Local energies for the quantum dimer model on a graph of twelve sites and 22 bonds

The bonds ⟨ij⟩ are 1–2, 1–3, 2–3, 2–4, 3–4, 3–5, 3–6, 4–6, 4–7, 5–6, 5–8, 5–9, 6–7, 6–9, 6–10, 7–10, 7–11, 8–9, 8–12, 9–10, 9–12, 10–11. The states are the coverings of all sites by disjoint bonds. Each way of re-pairing two dimers has amplitude −t, and adds v to the energy of the covering that allows it. Enclose the lowest eigenvalue E₀ for
  (a) t = 1; v = −1
  (b) t = 3; v = 1

Bounds are rounded outwards (lower ones down, upper ones up). Percentages come from the rounded numbers as printed.

(a) No off-diagonal element is positive, so by Perron–Frobenius some ground state is nonnegative and has every symmetry. The amplitudes are ψ₁ on [1–2 3–4 5–6 7–11 8–12 9–10], ψ₂ on [1–2 3–4 5–8 6–7 9–12 10–11], ψ₃ on [1–2 3–4 5–8 6–10 7–11 9–12], ψ₄ on [1–2 3–4 5–9 6–7 8–12 10–11], ψ₅ on [1–2 3–4 5–9 6–10 7–11 8–12], ψ₆ on [1–2 3–5 4–6 7–11 8–12 9–10], ψ₇ on [1–2 3–5 4–7 6–9 8–12 10–11], ψ₈ on [1–2 3–6 4–7 5–8 9–12 10–11], ψ₉ on [1–2 3–6 4–7 5–9 8–12 10–11], ψ₁₀ on [1–3 2–4 5–6 7–11 8–12 9–10], ψ₁₁ on [1–3 2–4 5–8 6–7 9–12 10–11], ψ₁₂ on [1–3 2–4 5–8 6–10 7–11 9–12], ψ₁₃ on [1–3 2–4 5–9 6–7 8–12 10–11], ψ₁₄ on [1–3 2–4 5–9 6–10 7–11 8–12]. On the amplitudes, H acts as
  (Hψ)₁ = −3ψ₁ − ψ₅ − ψ₆ − ψ₁₀
  (Hψ)₂ = −4ψ₂ − ψ₃ − ψ₄ − ψ₈ − ψ₁₁
  (Hψ)₃ = −ψ₂ − 3ψ₃ − ψ₅ − ψ₁₂
  (Hψ)₄ = −ψ₂ − 4ψ₄ − ψ₅ − ψ₉ − ψ₁₃
  (Hψ)₅ = −ψ₁ − ψ₃ − ψ₄ − 4ψ₅ − ψ₁₄
  (Hψ)₆ = −ψ₁ − ψ₆
  (Hψ)₇ = −ψ₇ − ψ₉
  (Hψ)₈ = −ψ₂ − 2ψ₈ − ψ₉
  (Hψ)₉ = −ψ₄ − ψ₇ − ψ₈ − 3ψ₉
  (Hψ)₁₀ = −ψ₁ − 2ψ₁₀ − ψ₁₄
  (Hψ)₁₁ = −ψ₂ − 3ψ₁₁ − ψ₁₂ − ψ₁₃
  (Hψ)₁₂ = −ψ₃ − ψ₁₁ − 3ψ₁₂ − ψ₁₄
  (Hψ)₁₃ = −ψ₄ − ψ₁₁ − 3ψ₁₃ − ψ₁₄
  (Hψ)₁₄ = −ψ₅ − ψ₁₀ − ψ₁₂ − ψ₁₃ − 4ψ₁₄
The row sums are −6, −8, −6, −8, −8, −2, −2, −4, −6, −4, −6, −6, −6, −8, so E₀ ≥ −8 (Gershgorin).

For any positive ψ, the lowest level is a weighted average of the entry-by-entry ratios Hψ/ψ, as the overlap of ψ with that nonnegative ground state shows. So the least ratio is a lower bound (Barta), while ⟨H⟩ is an upper bound. ψ = (3, 5, 4, 6, 6, 1, 1, 2, 3, 2, 3, 3, 4, 5) gives Hψ = (−18, −35, −26, −42, −42, −4, −4, −12, −18, −12, −21, −21, −26, −35), with ratios −6, −7, −6.5, −7, −7, −4, −4, −6, −6, −6, −7, −7, −6.5, −7. The least gives E₀ ≥ −7, and ⟨H⟩ = (−54 − 175 − 104 − 252 − 252 − 4 − 4 − 24 − 54 − 24 − 63 − 63 − 104 − 175)/(9 + 25 + 16 + 36 + 36 + 1 + 1 + 4 + 9 + 4 + 9 + 9 + 16 + 25) = −6.76.

ψ = (7, 16, 12, 19, 19, 2, 2, 5, 7, 5, 10, 10, 12, 16) gives Hψ = (−47, −110, −81, −130, −130, −9, −9, −33, −47, −33, −68, −68, −81, −110), with ratios of about −6.71, −6.875, −6.75, −6.84, −6.84, −4.5, −4.5, −6.6, −6.71, −6.6, −6.8, −6.8, −6.75, −6.875. The least gives E₀ ≥ −55/8 = −6.875, and ⟨H⟩ = (−329 − 1760 − 972 − 2470 − 2470 − 18 − 18 − 165 − 329 − 165 − 680 − 680 − 972 − 1760)/(49 + 256 + 144 + 361 + 361 + 4 + 4 + 25 + 49 + 25 + 100 + 100 + 144 + 256) = −6394/939 ≤ −6.8093.

Hence −6.875 ≤ E₀ ≤ −6.8093, a gap of 2.3% of the trial energy's depth below the best unsymmetrized configuration (at −4). Numerically (uncertified) E₀ ≈ −6.8147, so the lower bound has 92% of the slack.

(b) Now
  (Hψ)₁ = 3ψ₁ − 3ψ₅ − 3ψ₆ − 3ψ₁₀
  (Hψ)₂ = 4ψ₂ − 3ψ₃ − 3ψ₄ − 3ψ₈ − 3ψ₁₁
  (Hψ)₃ = −3ψ₂ + 3ψ₃ − 3ψ₅ − 3ψ₁₂
  (Hψ)₄ = −3ψ₂ + 4ψ₄ − 3ψ₅ − 3ψ₉ − 3ψ₁₃
  (Hψ)₅ = −3ψ₁ − 3ψ₃ − 3ψ₄ + 4ψ₅ − 3ψ₁₄
  (Hψ)₆ = −3ψ₁ + ψ₆
  (Hψ)₇ = ψ₇ − 3ψ₉
  (Hψ)₈ = −3ψ₂ + 2ψ₈ − 3ψ₉
  (Hψ)₉ = −3ψ₄ − 3ψ₇ − 3ψ₈ + 3ψ₉
  (Hψ)₁₀ = −3ψ₁ + 2ψ₁₀ − 3ψ₁₄
  (Hψ)₁₁ = −3ψ₂ + 3ψ₁₁ − 3ψ₁₂ − 3ψ₁₃
  (Hψ)₁₂ = −3ψ₃ − 3ψ₁₁ + 3ψ₁₂ − 3ψ₁₄
  (Hψ)₁₃ = −3ψ₄ − 3ψ₁₁ + 3ψ₁₃ − 3ψ₁₄
  (Hψ)₁₄ = −3ψ₅ − 3ψ₁₀ − 3ψ₁₂ − 3ψ₁₃ + 4ψ₁₄
The row sums are −6, −8, −6, −8, −8, −2, −2, −4, −6, −4, −6, −6, −6, −8, so E₀ ≥ −8.

ψ = (2, 3, 3, 3, 3, 1, 1, 2, 2, 2, 3, 3, 3, 3) gives Hψ = (−12, −21, −18, −21, −21, −5, −5, −11, −12, −11, −18, −18, −18, −21), with ratios −6, −7, −6, −7, −7, −5, −5, −5.5, −6, −5.5, −6, −6, −6, −7. The least gives E₀ ≥ −7, and ⟨H⟩ = (−24 − 63 − 54 − 63 − 63 − 5 − 5 − 22 − 24 − 22 − 54 − 54 − 54 − 63)/(4 + 9 + 9 + 9 + 9 + 1 + 1 + 4 + 4 + 4 + 9 + 9 + 9 + 9) = −19/3 ≤ −6.3333.

ψ = (12, 19, 18, 20, 20, 5, 5, 11, 12, 11, 17, 17, 18, 19) gives Hψ = (−72, −122, −114, −127, −127, −31, −31, −71, −72, −71, −111, −111, −114, −122), with ratios of about −6, −6.42, −6.33, −6.35, −6.35, −6.2, −6.2, −6.45, −6, −6.45, −6.53, −6.53, −6.33, −6.42. The least gives E₀ ≥ −111/17 ≥ −6.5295, and ⟨H⟩ = (−864 − 2318 − 2052 − 2540 − 2540 − 155 − 155 − 781 − 864 − 781 − 1887 − 1887 − 2052 − 2318)/(144 + 361 + 324 + 400 + 400 + 25 + 25 + 121 + 144 + 121 + 289 + 289 + 324 + 361) ≤ −6.3683.

Hence −6.5295 ≤ E₀ ≤ −6.3683, a gap of 2.2% of the trial energy's depth below the best unsymmetrized configuration (at 1). Numerically E₀ ≈ −6.3715, so the lower bound has 98% of the slack.